Anticommutation bounds for Ising bonds with mixed axes in a field on an 11-site fragment of the body-centred cubic lattice

With Pauli matrices X, Y, Z on 11 sites, H is the sum of
XᵢXⱼ on i–j = 1–4, 1–5, 2–4, 2–5, 3–7, 4–7, 5–7, 6–8, 6–9, 7–8, 7–9, 8–11, 9–11
2ZᵢZⱼ on i–j = 1–3, 3–6, 7–10
−Zᵢ on every site
Bound its lowest eigenvalue E₀.

Bounds, including those on the stars' eigenvalues, are rounded outwards (lower ones down, upper ones up). Percentages come from the printed bounds.

The 27 terms alone give E₀ ≥ −24×1 − 3×2 = −30. If strings P anticommute in pairs, (Σ cP)² = Σ c². Split H into such groups, and add up their minima:
  X₁X₄ + 2Z₁Z₃ ≥ −√5
  X₁X₅ − Z₁ ≥ −√2
  X₂X₄ − Z₄ ≥ −√2
  X₂X₅ − Z₂ ≥ −√2
  X₃X₇ − Z₃ ≥ −√2
  X₄X₇ + 2Z₇Z₁₀ ≥ −√5
  X₅X₇ − Z₅ ≥ −√2
  X₆X₈ − Z₆ ≥ −√2
  X₆X₉ + 2Z₃Z₆ ≥ −√5
  X₇X₈ − Z₈ ≥ −√2
  X₇X₉ − Z₇ ≥ −√2
  X₈X₁₁ − Z₁₁ ≥ −√2
  X₉X₁₁ − Z₉ ≥ −√2
  −Z₁₀ ≥ −1
So E₀ ≥ −3×√5 − 10×√2 − 1 ≥ −21.851.

Or split H into stars, each with the field on a site and half of each of its bonds. Their lowest eigenvalues are at least −2.237 for {1,6}, −1.415 for {2,11}, −3.042 for {3}, −1.803 for {4,5,8,9}, −3.202 for {7} and −2 for {10}, so E₀ ≥ −22.76.

From above, take a stabilizer state with Z₃ = Z₁₀ = +1 and X₁X₄ = X₁X₅ = X₂X₄ = X₄X₇ = X₆X₈ = X₆X₉ = X₇X₈ = X₈X₁₁ = −1. Then X₂X₅ = X₁X₄·X₁X₅·X₂X₄ = −1, X₅X₇ = X₁X₄·X₁X₅·X₄X₇ = −1, X₇X₉ = X₆X₈·X₆X₉·X₇X₈ = −1 and X₉X₁₁ = X₆X₈·X₆X₉·X₈X₁₁ = −1. The other 13 terms average 0, as each anticommutes with one of these (X₃X₇ with Z₃, Z₁Z₃ with X₁X₄, Z₃Z₆ with X₆X₈, Z₇Z₁₀ with X₄X₇, Z₁ with X₁X₄, Z₂ with X₂X₄, Z₄ with X₁X₄, Z₅ with X₁X₅, …). So E₀ ≤ −14×1 = −14.

A Lanczos vector on 2048 states certifies E₀ ≤ −17.04449. Relative to that upper bound, the groups are 28% off, the stars 34% and the stabilizer state 18%. A moment bound minimizes ⟨H⟩ requiring only ⟨O†O⟩ ≥ 0, for O in the span of 1 and:
  the 33 single Paulis (62 moments after symmetry): E₀ ≥ −20.764, 22% off
  the 27 terms, knowing only which anticommute (Lovász): E₀ ≥ −21.644, 27% off
  the terms, with their true products (95 moments): E₀ ≥ −18.455, 8.3% off
  + all strings on a site or bond (526 moments, 0.4 s): E₀ ≥ −17.090, 0.27% off
  + products of touching terms (708 moments, 0.7 s): E₀ ≥ −17.072, 0.16% off
  + products of any two terms (2354 moments, 27 s): E₀ ≥ −17.0464, 0.011% off

Uncertified means of each type of term:
term | Lovász | last relaxation | a ground state
XX | −0.632 | −0.730 | −0.730
ZZ | −0.792 | −0.563 | −0.563
Z | 0.788 | 0.380 | 0.379